Freezing one spin at a time: a lower bound for an 11-site piece of the triangular lattice in the Hubbard model

The sites, with one orbital each, lie on a triangular grid:

 1   2
   3   4   5
         6   7   8   9
              10  11

The 17 nearest-neighbour bonds are 1–2–…–9, 10–11, 1–3, 2–4, 4–6, 5–7, 7–10, 8–10, 8–11 and 9–11. The Hamiltonian is H = −t Σ hᵢⱼ + U Σ nᵢ↑nᵢ↓, where hᵢⱼ = Σσ (c†ᵢσ cⱼσ + h.c.) hops along a bond. Here t = 1 and U = 3, so energies are in units of t.

We bound E₀, the lowest energy of this finite lattice model with 10 electrons, from below using only 11×11 matrices.

Bounds are rounded outwards (lower ones down, upper ones up), unless marked “about”. Gaps and percentages come from the printed numbers.

The one-electron levels are −3.257, −2.753, −1.870, −0.424, 0.287, 0.754, 1 (twice), 1.500, 1.602 and 2.161, so 10 free electrons close a shell below a gap of 0.467. Minimizing the one-body part and the interaction separately gives about −16.03. From above, the best determinant found, which breaks spin symmetry with |n↑ − n↓| up to 0.72, gives −9.255 and a Lanczos vector of spin 0 over 213,444 determinants gives E₀ ≤ −10.283, a correlation energy of 1.028.

Every multiplet has a state with five electrons of each spin. Write H = H↑ + H↓, where H↑ has the up spins' one-body terms and half of the interaction. The down electrons don't move in H↑ (a Falicov–Kimball model), so its minimum is found by freezing them on five sites, raising those by 1.5, and filling the lowest five levels. H↓ has the same minimum. There are 462 patterns, in 245 symmetry classes, and all were bounded in interval arithmetic in 0.01 s. These are the lowest eight and the highest two. A bond is cut if just one of its ends holds a frozen electron.

frozen on | equivalent patterns | bonds cut | moving electrons there | energy ≥
{2, 3, 5, 8, 11} | 2 | 12 | 1.08 | −5.9566
{2, 3, 5, 6, 8} | 1 | 12 | 1.09 | −5.9518
{2, 5, 6, 8, 11} | 2 | 12 | 1.13 | −5.8937
{2, 3, 5, 6, 11} | 1 | 11 | 1.14 | −5.8647
{2, 5, 7, 8, 11} | 4 | 11 | 1.09 | −5.8264
{2, 3, 5, 7, 11} | 2 | 12 | 1.13 | −5.7769
{2, 3, 5, 7, 8} | 2 | 11 | 1.17 | −5.7766
{1, 2, 5, 6, 8} | 2 | 11 | 1.14 | −5.7641
{4, 7, 9, 10, 11} | 1 | 10 | not unique | −4.7758
{1, 7, 9, 10, 11} | 1 | 8 | not unique | −4.7468

With {2, 3, 5, 8, 11} frozen, the filled levels are −2.754, −2.038, −1.207, −0.330 and 0.374, and the next is 1.261. Before rounding, the filled levels add up to the table's first energy, so E₀ ≥ 2×(−5.9566) = −11.9132. That closes 72% of the distance from −16.03 to the upper bound and leaves 159% of the correlation energy.

Nothing yet makes the frozen and the moving electrons share one density, as the two spins do at Sᶻ = 0 in any multiplet. Adding Σ wᵢ(nᵢ↑ − nᵢ↓) to H↑ and subtracting it from H↓ leaves H unchanged, and keeps the halves mirror images. A moving electron now pays wᵢ and a frozen one −wᵢ. The table gives mean densities per spin and site for the pattern above, each rounded on its own, and tuned values of w, with w₁ = 0.

equivalent sites | frozen | moving | trial state | w
1 | 0 | 0.74 | 0.51 | 0
2, 3 | 1 | 0.23 | 0.38 | −0.18
4 | 0 | 0.69 | 0.47 | −0.1
5, 6 | 1/2 | 0.33 | 0.39 | −0.18
7 | 0 | 0.55 | 0.50 | −0.07
8 | 1 | 0.22 | 0.43 | −0.21
9 | 0 | 0.77 | 0.54 | −0.03
10 | 0 | 0.68 | 0.54 | −0.05
11 | 1 | 0.22 | 0.47 | −0.12

lowest patterns now | bonds cut | filled levels' sum ≥ | Σw over the pattern | energy ≥
{1, 4, 5, 9, 10} | 12 | −5.9021 | −0.36 | −5.5421
{1, 2, 4, 5, 7} | 8 | −6.0665 | −0.53 | −5.5365
{2, 5, 7, 8, 11} | 11 | −6.2964 | −0.76 | −5.5364
{1, 2, 5, 8, 11} | 11 | −6.2253 | −0.69 | −5.5353
{1, 2, 4, 5, 10} | 9 | −6.0414 | −0.51 | −5.5314
{1, 2, 4, 5, 9} | 8 | −6.0200 | −0.49 | −5.5300

So E₀ ≥ 2×(−5.5421) = −11.0842, and the gap shrinks by 51%, to 78% of the correlation energy. For other U and electron numbers N the same steps give:

U | N | a lowest pattern at w = 0 | bonds cut | E₀ ≥ | with tuned w | E₀ ≤ (determinant)
−4 | 10 | {1, 4, 7, 9, 10} | 13 | −29.577 | −28.781 | −26.982
0.5 | 10 | {2, 3, 5, 6, 8} | 12 | −15.224 | −14.888 | −14.817
2 | 10 | {2, 3, 5, 6, 8} | 12 | −13.085 | −12.232 | −11.283
4 | 10 | {2, 3, 5, 8, 11} | 12 | −10.918 | −10.159 | −7.823
8 | 10 | {2, 3, 5, 6, 8} | 12 | −8.279 | −7.815 | −5.078
16 | 10 | {2, 3, 5, 9, 10} | 12 | −6.068 | −5.853 | −3.379
3 | 4 | {1, 9} | 4 | −11.611 | −11.238 | −10.847
3 | 6 | {1, 9, 10} | 7 | −14.373 | −13.883 | −13.249
3 | 8 | {2, 5, 9, 10} | 11 | −13.668 | −13.593 | −12.346
3 | 12 | {2, 3, 7, 8, 10, 11} | 8 | −7.803 | −7.353 | −5.361
3 | 14 | {4, 5, 6, 7, 8, 10, 11} | 4 | −2.148 | −1.703 | −0.232
3 | 16 | {2, 4, 5, 7, 8, 9, 10, 11} | 6 | 5.109 | 5.800 | 6.649